The vorticity at which a superconducting ring nucleates in a non-uniform field

The linearized Ginzburg–Landau operator H = (−i∇ − A)² + 4r² acts on the continuum ring 2/3 < r < 1, with ∂ψ/∂r = 0 at r = 2/3 and ∂ψ/∂r = 0 at r = 1. The field is B = 10 − 8r², in the hole too, plus a line of 0.25 flux quanta at the centre, so A_φ = 0.25/r + 5r − 2r³. Which angular factor e^(imφ) has the lowest level E, and what is E?

Bounds, including those on the potential, are rounded outwards (lower ones down, upper ones up). Gaps come from the printed numbers.

The enclosed flux is Φ = 0.25 + 5r² − 2r⁴ quanta, and sector m has the potential (m − Φ)²/r² + 4r². Since 673/324 ≤ Φ ≤ 3.25, any m < 2 or m > 4 has a higher potential everywhere than the nearer of those two, and can't be lowest. Put r = 2/3 + (1/3)x and call the radial function f(x). For f > 0 obeying the boundary conditions, a sector's lowest level lies within the range of Hf/f (Barta). When its numerator and denominator are expanded in x^j(1 − x)^(n − j), with n the larger degree, Hf/f is a weighted mean of the ratios of their coefficients. Numerical solutions suggest separating the sectors at 3.5.

The potential alone exceeds 4.4 for m = 4.

m = 3: Hf = [−(419904 + 419904x + 104976x²)f″ − (209952 + 104976x)f′ + (172345 − 111584x + 346888x² + 68608x³ − 49280x⁴ − 5888x⁵ + 4288x⁶ + 1024x⁷ + 64x⁸)f]/(46656 + 46656x + 11664x²), with f′(1) = 0 and f′(0) = 0.
  f = 86 + x² − 8x³ + 8x⁴ − 2x⁵, f′ = 2x − 24x² + 32x³ − 10x⁴,
  Hf/f = (13981862 + 9299456x + 14468265x² − 18264872x³ + 3838992x⁴ + 798574x⁵ + 2768896x⁶ + 331504x⁷ − 474560x⁸ + 18176x⁹ + 37952x¹⁰ − 896x¹¹ − 1536x¹² − 128x¹³)/(4012416 + 4012416x + 1049760x² − 326592x³ + 11664x⁴ + 186624x⁵ − 23328x⁷).
The ratios are 13981862/4012416 ≈ 3.48, 191063662/56173824 ≈ 3.40, 1216646973/362167200 ≈ 3.36, 4753462671/1423591200 ≈ 3.34, 12659856497/3806091504 ≈ 3.33, 24198581101/7308930672 ≈ 3.31, 34088148354/10372281984 ≈ 3.29, 35798837022/11015364960 ≈ 3.25, 28029510648/8756281440 ≈ 3.20, 16178308848/5147043264 ≈ 3.14, 6706273905/2175266016 ≈ 3.08, 1897344243/626123520 ≈ 3.03, 329981121/110049840 ≈ 3.00, 26801685/8922960 ≈ 3.00, all below 3.5.

m = 2: Hf = [−(419904 + 419904x + 104976x²)f″ − (209952 + 104976x)f′ + (83569 + 189088x + 339112x² + 27136x³ − 54464x⁴ − 5888x⁵ + 4288x⁶ + 1024x⁷ + 64x⁸)f]/(46656 + 46656x + 11664x²).
  f = 28 − 3x² + 2x³, f′ = −6x + 6x²,
  Hf/f = (4859356 + 4034752x + 4205581x² − 1529886x³ − 2164152x⁴ + 431952x⁵ + 337728x⁶ − 62592x⁷ − 22848x⁸ + 5504x⁹ + 1856x¹⁰ + 128x¹¹)/(1306368 + 1306368x + 186624x² − 46656x³ + 58320x⁴ + 23328x⁵).
The ratios are 4859356/1306368 ≈ 3.72, 57487668/15676416 ≈ 3.67, 311817681/85100544 ≈ 3.66, 1019677923/275970240 ≈ 3.69, 2224755396/594269136 ≈ 3.74, 3388035276/892680912 ≈ 3.80, 3663491814/955013328 ≈ 3.84, 2806056594/728078544 ≈ 3.85, 1489556952/387886320 ≈ 3.84, 521363304/137623536 ≈ 3.79, 108236817/29288304 ≈ 3.70, 10097379/2834352 ≈ 3.56, all above 3.5.

So the ground state has m = 3. Polynomials fitted to flatten Hf/f about the numerical energies, checked exactly, for it and for m = 2, which lies about 0.529 higher:
degree | E ≥ | E ≤ | m = 2 level ≥ | ≤ | E's gap/splitting | seconds
3 | 2.8 | 4.1 | 3.59 | 3.83 | 2.5 | 0.02
4 | 3.06 | 3.37 | 3.68 | 3.80 | 0.59 | 0.02
6 | 3.2078 | 3.2124 | 3.7384 | 3.7399 | 0.0087 | 0.03
8 | 3.20998 | 3.21013 | 3.7391531 | 3.7391566 | 2.8e-4 | 0.03
11 | 3.21005583 | 3.21005625 | 3.739154779 | 3.739154830 | 7.9e-7 | 0.05

The candidate sectors' lowest levels are about 3.739 (m = 2), 3.210 (m = 3) and 5.567 (m = 4). The commutator bound H ≥ B + 4r² would claim 6, which is false here: it omits a boundary term.

The lowest sector as B is scaled, with the flux line fixed:
factor | m | lower | upper
0.3 | 1 | 2.9010 | 2.9011
0.55 | 2 | 3.1871 | 3.1872
0.85 | 2 | 3.1593 | 3.1594
1 | 3 | 3.2100 | 3.2101
1.1 | 3 | 3.1085 | 3.1086
So E is lower at factor 0.85 than at 0.55, although the field is stronger.